Closed-walk bounds for the Γ-matrix Kitaev model on a bond-depleted hyperkagome lattice, K = (1, 1, 1, 1)

Spins 3/2, each with five anticommuting Hermitian matrices Γ that square to 1, sit on an infinite hyperkagome lattice with 1/3 of its bonds removed. Its 3D cell has six sites (A, B1, B2, C1, C2, D), and C1(0,0,1) is C1 shifted by (0,0,1) cells. Each cell's eight bonds form four symmetry classes:
class 1, K₁ = 1: B1–C1, B2–C2 (making dimers)
class 2, K₂ = 1: B1–D, B2–D (making three-site paths)
class 3, K₃ = 1: A–C1(0,0,1), A–C2(0,−1,0) (making three-site paths)
class 4, K₄ = 1: A–B1, A–B2(−1,−1,0) (making three-site paths)
A site uses a different Γ for each of its bonds in H = Σ K ΓᵢΓⱼ. Bound the ground-state energy per site, e, without assuming a flux sector.

Bounds are rounded outwards (lower ones down, upper ones up). Gaps come from the printed bounds.

Kitaev's mapping turns H into free Majorana fermions with conserved bond signs uᵢⱼ = −uⱼᵢ = ±1. For the best signs, e = −⟨|ε|⟩/2, averaged over the eigenvalues ε of Mᵢⱼ = iKuᵢⱼ. Row sums show |ε| ≤ 4. The moments μₙ = ⟨εⁿ⟩ count closed walks, and odd loops cancel against their reverses. Let w₁, w₂, w₃, w₄, w₅ be the mean product of iu around these loops, from −1 (π flux) to 1:
w₁: A–B1–D–B2–A(1,1,0)–C2(1,0,0)–B2(1,0,0)–D(1,0,0)–B1(1,0,0)–A(1,0,0)–B2(0,−1,0)–C2(0,−1,0), two dodecagons a cell
w₂: A–C1(0,0,1)–B1(0,0,1)–A(0,0,1)–C2(0,−1,1)–B2(0,−1,1)–A(1,0,1)–B1(1,0,1)–C1(1,0,1)–A(1,0,0)–B2(0,−1,0)–C2(0,−1,0), one dodecagon a cell
w₃: A–B1–D–B2–C2–A(0,1,0)–C1(0,1,1)–B1(0,1,1)–A(0,1,1)–C2(0,0,1)–B2(0,0,1)–D(0,0,1)–B1(0,0,1)–C1(0,0,1), two 14-site loops a cell
w₄: A–B1–D–B2–A(1,1,0)–C1(1,1,1)–B1(1,1,1)–A(1,1,1)–C2(1,0,1)–B2(1,0,1)–D(1,0,1)–B1(1,0,1)–C1(1,0,1)–A(1,0,0)–B2(0,−1,0)–C2(0,−1,0), one 16-site loop a cell
w₅: A–C1(0,0,1)–B1(0,0,1)–D(0,0,1)–B2(0,0,1)–A(1,1,1)–B1(1,1,1)–C1(1,1,1)–A(1,1,0)–C2(1,0,0)–B2(1,0,0)–D(1,0,0)–B1(1,0,0)–A(1,0,0)–B2(0,−1,0)–C2(0,−1,0), one 16-site loop a cell
With ΣK² = 4 at A, 3 at B1, 2 at C1 and 2 at D,
  μ₂ = 8/3
  μ₄ = 38/3
  μ₆ = 212/3
  μ₈ = 1270/3
  μ₁₀ = 2636
  μ₁₂ = 50462/3 + 8w₁ + 4w₂
  μ₁₄ = 109212 + (644/3)w₁ + 112w₂ + (28/3)w₃
  μ₁₆ = 2155574/3 + (10496/3)w₁ + (5696/3)w₂ + (800/3)w₃ + (16/3)w₄ + (16/3)w₅

Cauchy–Schwarz gives e ≥ −√μ₂/2 ≥ −0.8165. An even polynomial that touches t = |ε| from above at 1 and 5/2 uses more:
  1475 + 2211t² − 272t⁴ + 16t⁶ − 3430t = (t − 1)²(2t − 5)²(59 + 28t + 4t²) ≥ 0.
Averaging gives 3430⟨|ε|⟩ ≤ 15169/3 for any flux. So e ≥ −2167/2940 > −0.7371.

For a trial sector, take u = 1 along each bond as listed, but −1 on B2(0,0,1)–D(0,0,1) and A(0,0,1)–C2(0,−1,1), repeated by (1,1,0), (1,0,1) and (0,1,1). Then w₁ = −1, w₂ = −1, w₃ = 1, w₄ = −1 and w₅ = 1, and this sector has μ₄ = 38/3 and μ₆ = 212/3. Hölder's inequality gives e ≤ −√(μ₂³/μ₄)/2 ≤ −0.6117, and polynomials under |ε| of degree 8, 12, 16, 20 and 32 give −0.6724, −0.6899, −0.6977, −0.7009 and −0.7054. An uncertified band sum is −0.7082.

Any even polynomial above |ε| on [0, 4] bounds e from below once every loop is given its worst flux. A linear program picks one of each degree, and Sturm's theorem checks it. The last two columns describe the uncertified optimum, and like the gap they use the loop relations.
degree | loop types | e ≥ | with loop relations | relative gap to −0.7054 | touches at t | w₁, w₂, w₃, w₄
2 | 0 | −0.8165 | −0.8165 | 16% | 1.6 | –
4 | 0 | −0.7879 | −0.7879 | 12% | 1.5, 4.0 | –
6 | 0 | −0.7362 | −0.7362 | 4.4% | 0.9, 2.4 | –
8 | 0 | −0.7329 | −0.7329 | 3.9% | 0.9, 2.4, 4.0 | –
10 | 0 | −0.7211 | −0.7211 | 2.2% | 0.7, 1.8, 2.5 | –
12 | 2 | −0.7202 | −0.7202 | 2.1% | 0.6, 1.7, 2.5, 4.0 | −1, −1
14 | 3 | −0.7157 | −0.7157 | 1.5% | 0.5, 1.4, 2.1, 2.6 | −1, −1, 1
16 | 5 | −0.7153 | −0.7153 | 1.4% | 0.5, 1.4, 2.1, 2.6, 4.0 | −1, −1, 1, −1
18 | 10 | −0.7137 | −0.7135 | 1.1% | 0.4, 1.2, 1.8, 2.3, 2.6 | −0.84, −0.84, 1, −0.84
20 | 22 | −0.7135 | −0.7132 | 1.1% | 0.4, 1.2, 1.8, 2.3, 2.6 | −0.85, −0.85, 1, −0.85
Two loops of type 1 merge into one of type 5, whose sign is their product. That relation requires −2w₁ − w₅ ≤ 1. Without the relations, the optimum at degree 18 has w₁ = −1 and w₅ = −1, which makes the left side 3.

The best lower bound is the table's entry for degree 20 with loop relations, from a separate polynomial that isn't printed. So −0.7132 ≤ e ≤ −0.7054. The 0.0078 between the bounds is too wide for this energy argument to fix the sign of w₁, w₂ or w₃. Only w₁, w₂ and w₃ were tested in this way.